An infinite checkered ladder of GeSe, with a cell of 8.9 bohr and model ions

The chain runs along x with period a = 8.9 bohr, and each cell holds Ge at (0, 2.25, 0), (1/2, −2.25, 0) and Se at (0, −2.25, 0), (1/2, 2.25, 0), given as (x/a, y, z) with y and z in bohr. The atoms are clamped model ions, with Z = 4, r_c = 0.95 for Ge, and Z = 6, r_c = 0.85 for Se. They repel as point charges, and attract an electron by −Z[erf(2r/r_c + 2) + erf(2r/r_c − 2)]/2r. Electrons, N = 20 per cell, move in all of three-dimensional space with kinetic energy p²/2 and repulsion 1/r (atomic units). Bound the ground-state energy per cell, e, in the limit of long periodic supercells. Then do the same for a second geometry (alternating linear chain), with N = 10. That chain runs along x with period a = 8.5 bohr, and each cell holds Ge at (0, 0, 0) and Se at (1/2, 0, 0), given as (x/a, y, z) with y and z in bohr.

Bounds are rounded outwards (lower ones down, upper ones up). Gaps, percentages and bounds on energy differences come from the printed numbers.

From below. Replace the repulsion by erf(r/s)/r with s = 1.6, which is smaller and has a positive Fourier transform. Its energy then lies above its tangent at any reference charge (Onsager). Neutralize each ion by Gaussian clouds ∝ exp(−r²/w²), with the charges Ge 4 (w = 2.1); Se 6 (w = 1.7). The electrons become independent, and a cloud of charge q adds q erf(r/√(w² + s²))/r to its ion's potential, which makes it short-ranged:

r | 0.5 | 1 | 2 | 3 | 4
Ge | 0.97 | −0.61 | −0.57 | −0.14 | −0.032
Se | 1.4 | −1.4 | −0.68 | −0.14 | −0.023

The constants per cell are −N/(s√π) = −7.052 for the electrons' self-energy, −19.418 for the clouds', and 1.490 from the leftover repulsions Σqq′ erfc(d/√(w² + w′² + s²))/d between sites at distance d. They come from these pairs, at unrounded d:

pair | d | number per cell | energy
Ge–Se | 4.450 | 4 | 0.972
Ge–Se | 4.500 | 2 | 0.455
Ge–Ge | 6.329 | 2 | 0.040
Se–Se | 6.329 | 2 | 0.022
others | – | – | 0.0009

Neumann walls can only lower the levels, so cut space at a centred tube of cross-section 15 × 11. Outside it the potential exceeds −0.0066, so nothing there lies below the Fermi level, −0.0588. Each screened ion's potential is negative from the walls on, so adding its mirror images lowers the potential inside and makes it periodic. Those bands are certified with 4406 cosine and plane waves, where a Schur complement for the others costs 0.010, and on 14 k-points, where concavity in k costs 0.0064. With both allowances they sum to at least −6.509, and the occupied ones, with all but the farthest waves' part of that complement, are:

band | parity | near k = 0 | sampled range | electrons | energy
1 | even in z | −0.691 | −0.691 to −0.663 | 2 | −1.359
2 | even in z | −0.635 | −0.656 to −0.635 | 2 | −1.286
3 | even in z | −0.367 | −0.433 to −0.367 | 2 | −0.823
4 | even in z | −0.340 | −0.423 to −0.334 | 2 | −0.754
5 | even in z | −0.315 | −0.315 to −0.226 | 2 | −0.532
6 | even in z | −0.278 | −0.278 to −0.215 | 2 | −0.489
7 | odd in z | −0.221 | −0.221 to −0.187 | 2 | −0.414
8 | even in z | −0.216 | −0.216 to −0.086 | 2 | −0.301
9 | odd in z | −0.163 | −0.179 to −0.163 | 2 | −0.335
10 | even in z | −0.120 | −0.134 to −0.059 | 2 | −0.208
The energies total −6.501. Concavity, the farthest waves and rounding take off another 0.008.

From above. Take Bloch orbitals that vanish on the walls (3850 waves, periodic parts frozen around each of 5 k-points). Confining the electric field to the tube can only raise its energy (Thomson), which bounds the electrostatics by an Ewald sum over mirror images, whose cores only repel. The freezing damps exchange at separation r by no more than a factor 1 − (r/24)², and what lies beyond is negative and dropped.

trial state | kinetic | ions and Hartree ≤ | exchange ≤ | e ≤ | time
unpolarized | 9.094 | −29.284 | −5.607 | −25.79 | 11 s

The lower bound depends on the clouds as follows, each with its own s. The sums list the three constants in the order above, and gaps are relative to the trial state's exchange energy.

clouds | s | constants + bands | e ≥ | gap to −25.79, over 5.607 | time
points (w = 0) | 2.4 | −4.702 − 24.448 + 0.277 − 6.170 | −35.05 | 165% | 17 s
Ge 4 (w = 2.1); Se 6 (w = 1.7) | 1.6 | −7.052 − 19.418 + 1.490 − 6.509 | −31.49 | 102% | 18 s

At fixed clouds, s trades two losses, measured here in the best trial state: the dropped repulsion erfc(r/s)/r, mirror images included, and the energy of the density's fluctuations about its mean.

s | dropped repulsion | fluctuations | constants + bands | e ≥
0.72 | 0.498 | 10.5 | −15.672 − 22.094 + 0.792 − 1.454 | −38.43
1.1 | 1.19 | 5.51 | −10.258 − 21.065 + 1.011 − 2.751 | −33.07
1.6 | 2.54 | 2.90 | −7.052 − 19.418 + 1.490 − 6.509 | −31.49
2 | 3.95 | 1.92 | −5.642 − 18.032 + 2.055 − 10.636 | −32.26
2.4 | 5.57 | 1.35 | −4.702 − 16.686 + 2.794 − 15.194 | −33.79

The walls can also be moved in. The spreads are the electrons' uncertified rms y and z.

tube | potential outside ≥ | e ≥ (Neumann) | spread | e ≤ (Dirichlet) | spread
11 × 7 | −0.26 | −32.48 | some at the floor | −25.16 | 2.52, 1.19
13 × 9 | −0.046 | −31.56 | 2.59, 1.31 | −25.68 | 2.58, 1.32
15 × 11 | −0.0066 | −31.49 | 2.56, 1.29 | −25.79 | 2.61, 1.37

So −31.49 ≤ e ≤ −25.79, a gap of 0.285 per electron. Per cell it is 102% of the trial exchange energy and 22% of the upper bound's size. Narrowing the tube to 11 × 7 costs 0.99 below and 0.63 above, and there the proved floor outside, which is not sharp, limits the Fermi level. At s = 1.6 the two losses make up 44.6% and 50.9% of the gap, and the band sum's allowances 0.3%, which leaves 4.2% for the rest.

The second chain. With s = 1.6 and the clouds Ge 4 (w = 2.2); Se 6 (w = 1.7), the pair terms include 0.689 from 2 Ge–Se at 4.250 and 0.001 from 1 Ge–Ge at 8.500. In a tube of 11 × 11, the floor outside is −0.0041 and the bands fill to −0.0497:

band | parity | near k = 0 | sampled range | electrons | energy
1 | even in y, even in z | −0.663 | −0.663 to −0.650 | 2 | −1.314
2 | even in y, even in z | −0.348 | −0.455 to −0.348 | 2 | −0.820
3 | even in y, even in z | −0.284 | −0.284 to −0.045 | 1.72 | −0.327
4 | odd in y, even in z | −0.197 | −0.197 to −0.174 | 2 | −0.373
5 | even in y, odd in z | −0.197 | −0.197 to −0.174 | 2 | −0.373
6 | odd in y, even in z | 0.032 | −0.050 to 0.032 | 0.14 | −0.007
7 | even in y, odd in z | 0.032 | −0.050 to 0.032 | 0.14 | −0.007
The energies total −3.221. Concavity, the farthest waves and rounding take off another 0.004.

trial state | kinetic | ions and Hartree ≤ | exchange ≤ | e ≤ | time
unpolarized | 4.512 | −14.621 | −2.777 | −12.88 | 4 s

clouds | s | constants + bands | e ≥ | gap to −12.88, over 2.777 | time
points (w = 0) | 2.4 | −2.351 − 12.224 + 0.139 − 2.959 | −17.40 | 163% | 4 s
Ge 4 (w = 2.2); Se 6 (w = 1.7) | 1.6 | −3.526 − 9.613 + 0.690 − 3.225 | −15.68 | 101% | 4 s
Ge 2.2 (w = 1.8) + 1.8 (w = 2.7); Se 6 (w = 1.7) | 1.6 | −3.526 − 9.618 + 0.729 − 3.260 | −15.68 | 101% | 4 s

s | dropped repulsion | fluctuations | constants + bands | e ≥
0.72 | 0.245 | 5.27 | −7.836 − 10.920 + 0.411 − 0.798 | −19.15
1.1 | 0.578 | 2.78 | −5.129 − 10.418 + 0.502 − 1.449 | −16.50
1.6 | 1.22 | 1.47 | −3.526 − 9.613 + 0.690 − 3.225 | −15.68
2 | 1.86 | 0.972 | −2.821 − 8.935 + 0.898 − 5.137 | −16.00
2.4 | 2.57 | 0.684 | −2.351 − 8.276 + 1.155 − 7.188 | −16.66

tube | potential outside ≥ | e ≥ (Neumann) | spread | e ≤ (Dirichlet) | spread
7 × 7 | −0.14 | −15.98 | some at the floor | −12.46 | 1.21, 1.18
9 × 9 | −0.026 | −15.72 | 1.35, 1.35 | −12.81 | 1.28, 1.32
11 × 11 | −0.0041 | −15.68 | 1.33, 1.33 | −12.88 | 1.33, 1.37

So −15.68 ≤ e ≤ −12.88, a gap of 0.280 per electron. Per formula unit (2 in the first cell and 1 in the second), the second energy minus the first lies between −2.79 and 2.87, though the upper bounds alone differ by 0.02.